The third gap of the optical superlattice 1.5 cos 2x + 1.5 cos 6x + 1.5 cos 8x

An atom on the infinite line has H = −d²/dx² + V with V = 1.5 cos 2x + 1.5 cos 6x + 1.5 cos 8x, of period π, in recoil units. Bound the gap between bands 3 and 4.

Bounds are rounded outwards (lower ones down, upper ones up). Percentages, and bounds on the gap for this V, come from the printed numbers.

V is even, so by Floquet theory gap n lies between the levels aₙ and bₙ that grow out of cos nx and sin nx. Here they are a₃ and b₃, of antiperiod π. Subdividing the period proves V ≥ v = −2.05, against −4.5 from the amplitudes alone.

a₃ is the second level among cos x, cos 3x, cos 5x, …, where
V cos x = 0.75 cos x + 0.75 cos 3x + 0.75 cos 5x + 1.5 cos 7x + 0.75 cos 9x
V cos 3x = 0.75 cos x + 0.75 cos 3x + 1.5 cos 5x + 0.75 cos 9x + 0.75 cos 11x
V cos 5x = 0.75 cos x + 1.5 cos 3x + 0.75 cos 7x + 0.75 cos 11x + 0.75 cos 13x
Twice the mean of f(H − E)g, for f and g up to cos 5x, is the matrix

  [1.75 − E, 0.75, 0.75]
  [0.75, 9.75 − E, 1.5]
  [0.75, 1.5, 25 − E]

At E = 9.661 its pivots in Gaussian elimination (exact in sign) are −7.91, 0.160 and −0.00721. As two are negative, min–max gives a₃ < 9.661. On the omitted waves H − E ≥ q² + v − E, where q ≥ 7 is the wave number. So the Schur complement is at least the matrix minus Σ uuᵀ/(q² + v − E), with u each wave's column of couplings. For the lower bound take E = 9.647:

omitted | u | denominator
cos 7x | (1.5, 0, 0.75) | 49 − 2.05 − 9.647 = 37.303
cos 9x | (0.75, 0.75, 0) | 81 − 2.05 − 9.647 = 69.303
cos 11x | (0, 0.75, 0.75) | 121 − 2.05 − 9.647 = 109.303
cos 13x | (0, 0, 0.75) | 169 − 2.05 − 9.647 = 157.303

The entries that change are
(1, 1): −7.897 − 2.25/37.303 − 0.5625/69.303 ≈ −7.965433
(1, 2): 0.75 − 0.5625/69.303 ≈ 0.741883
(1, 3): 0.75 − 1.125/37.303 ≈ 0.719842
(2, 2): 0.103 − 0.5625/69.303 − 0.5625/109.303 ≈ 0.089737
(2, 3): 1.5 − 0.5625/109.303 ≈ 1.494854
(3, 3): 15.353 − 0.5625/37.303 − 0.5625/109.303 − 0.5625/157.303 ≈ 15.329199

The pivots become −7.97, 0.159 and 0.0353. As only one is negative, a₃ ≥ 9.647.

b₃ is the second level among sin x, sin 3x, sin 5x, …, where
V sin x = −0.75 sin x + 0.75 sin 3x − 0.75 sin 5x + 0.75 sin 9x
V sin 3x = 0.75 sin x − 0.75 sin 3x + 0.75 sin 9x + 0.75 sin 11x
V sin 5x = −0.75 sin x + 0.75 sin 7x + 0.75 sin 11x + 0.75 sin 13x
Up to sin 5x the matrix is

  [0.25 − E, 0.75, −0.75]
  [0.75, 8.25 − E, 0]
  [−0.75, 0, 25 − E]

At E = 8.32 its pivots are −8.07, −0.000297 and 33.1. As two are negative, b₃ < 8.32. For the lower bound take E = 8.304:

omitted | u | denominator
sin 7x | (0, 0, 0.75) | 49 − 2.05 − 8.304 = 38.646
sin 9x | (0.75, 0.75, 0) | 81 − 2.05 − 8.304 = 70.646
sin 11x | (0, 0.75, 0.75) | 121 − 2.05 − 8.304 = 110.646
sin 13x | (0, 0, 0.75) | 169 − 2.05 − 8.304 = 158.646

The entries that change are
(1, 1): −8.054 − 0.5625/70.646 ≈ −8.061962
(1, 2): 0.75 − 0.5625/70.646 ≈ 0.742038
(2, 2): −0.054 − 0.5625/70.646 − 0.5625/110.646 ≈ −0.067046
(2, 3): 0 − 0.5625/110.646 ≈ −0.005084
(3, 3): 16.696 − 0.5625/38.646 − 0.5625/110.646 − 0.5625/158.646 ≈ 16.672815

The pivots become −8.06, 0.00125 and 12.4. As only one is negative, b₃ ≥ 8.304.

So 1.327 ≤ a₃ − b₃ ≤ 1.357. With other numbers of waves in each sector:

waves | b₃ | a₃ | uncertainty/gap | time
2 | [8.304, 8.320] | [9.62, 9.82] | 16% | 2 ms
3 | [8.304, 8.320] | [9.647, 9.661] | 2.2% | 3 ms
4 | [8.304, 8.320] | [9.647, 9.661] | 2.2% | 3 ms
5 | [8.3052, 8.3103] | [9.6477, 9.6518] | 0.69% | 3 ms
6 | [8.3053840, 8.3053851] | [9.647820, 9.647863] | 0.0033% | 3 ms
7 | [8.3053840, 8.3053851] | [9.6478207, 9.6478218] | 0.00016% | 3 ms

The gap therefore lies in [1.3424356, 1.3424378].

Perturbatively, a₃ − b₃ is about twice the amplitude for scattering from wave number −3 to 3. Keeping only forward steps:
−3 → −1 → 1 → 3: 0.75×0.75×0.75/(8×8) ≈ 0.00659
−3 → 3: 0.75
Twice their sum is about 1.51, which is 1.12 times the true value.

Changing one amplitude:

amplitude of cos 8x | a₃ − b₃
−1.5 | [1.62, 1.63]
0 | [1.48, 1.49]
0.75 | [1.41, 1.42]
1.5 | [1.34, 1.35]
3 | [1.20, 1.21]
4.5 | [1.06, 1.07]